Young-diagram inequalities for the SU(3) sawtooth chain

For each n ∈ ℤ, the sites aₙ and bₙ have three states (colours), P swaps two sites, and

H = Σₙ [P(aₙ, bₙ) + P(bₙ, aₙ₊₁) + P(aₙ, aₙ₊₁)].

Bound the ground-state energy per cell, e, in exact rationals.

Bounds and percentage ranges are rounded outwards (lower ends down, upper ends up), but values after ≈ are rounded to the nearest. The gap and percentages come from the printed bounds.

Averaged over n, let x = ⟨P(aₙ, bₙ) + P(bₙ, aₙ₊₁)⟩/2 and y = ⟨P(aₙ, aₙ₊₁)⟩, so that e = 2x + y. A block here is two groups of sites, with one coupling inside each and one between them. The sum P(A) of all swaps in a group equals Σ(column − row) over the boxes of its Young diagram, which has at most three rows and is written by row lengths. The swaps across are P(A; B) = P(A ∪ B) − P(A) − P(B), and α⊗β → γ gives the diagrams of A, B and A ∪ B. A block's lowest level, averaged over its images under the lattice's symmetries, is a linear inequality on the means, and a linear program combines these.

Single bonds give x ≥ −1 and y ≥ −1, so e ≥ −2 − 1 = −3. Such blocks of three gain nothing in x and y alone.

Blocks of four sites:
- P(a₁, b₁, b₂; a₂) is least for [21]⊗[1] → [211], at −2 − 0 = −2, so 2x + y ≥ −2 (the last optimum had −3).
Then e = (2x + y) ≥ −2. An optimal point is x = −2/3, y = −2/3.

Blocks of up to five sites:
- P(a₁, b₁, b₂, a₃; a₂) is least for [22]⊗[1] → [221], at −2 − 0 = −2, tied with [31]⊗[1] → [311], so x + y ≥ −1 (was −4/3).
- 2P(a₁, a₂; b₁) − P(a₁, a₂) is least for [11]⊗[1] → [111], at 2(−3 + 1) − (−1) = −3, tied with [2]⊗[1] → [21], so 4x − y ≥ −3.
Then e = (6/5)(x + y) + (1/5)(4x − y) ≥ −6/5 − 3/5 = −9/5 = −1.8. An optimal point is x = −4/5, y = −1/5. Such blocks of six gain nothing in x and y alone.

All two-group blocks of up to six among seven consecutive sites (ordered a₁, b₁, a₂, …), with 9 unknowns, stay at −9/5.

From above, take products of antisymmetrized blocks. A swap is −1 inside one, and between blocks its mean is the chance of equal colours. Periods of 1, 2, 3 and 4 cells were searched.
- Single sites, repeated every two cells: give colour 1 to a₁, colour 2 to b₁, b₂ and colour 3 to a₂. Then x = 0 and y = 0, so e ≤ 0.
- Pairs, repeated every two cells: antisymmetrize a₁b₁ in colours {1, 2} and a₂b₂ in colours {1, 3}. Then x = (−2×1 + 2×1/4)/4 = −3/8 and y = 1/4, so e ≤ −1/2 = −0.5.
- Up to three sites, repeated every three cells: antisymmetrize a₁b₁a₂ in a singlet and b₂a₃b₃ in a singlet. Then x = (−4×1 + 2×1/3)/6 = −5/9 and y = (−1 + 2×1/3)/3 = −1/9, so e ≤ −11/9 ≈ −1.2222.

Numerically, weighted clusters of 9 sites certify e ≥ −1.597 (1 s), and a matrix-product state of bond dimension 32 certifies e ≤ −1.527 (2 s). The gap between the rational bounds −9/5 and −11/9 is 0.578, about 23% of the best upper bound's depth below the infinite-temperature energy of 1. By the numerical bounds, the rational lower bound's own error is 35 to 48% of that gap.

The matrix-product state has x = −0.634 and y = −0.259 (uncertified). Its excess over −9/5, which includes its own error, is the sum of each inequality's slack times its multiplier:

inequality | slack | multiplier | product
x + y ≥ −1 | 0.107 | 6/5 | 0.128
4x − y ≥ −3 | 0.723 | 1/5 | 0.145

These products, from the rounded means, add up to 0.273.

With coupling J on the y bonds, e = 2x + Jy. The inequalities above give:

J | optimal x, y | e ≥
0 to 2 | −4/5, −1/5 | −8/5 − (1/5)J
2 to 4 | 0, −1 | −J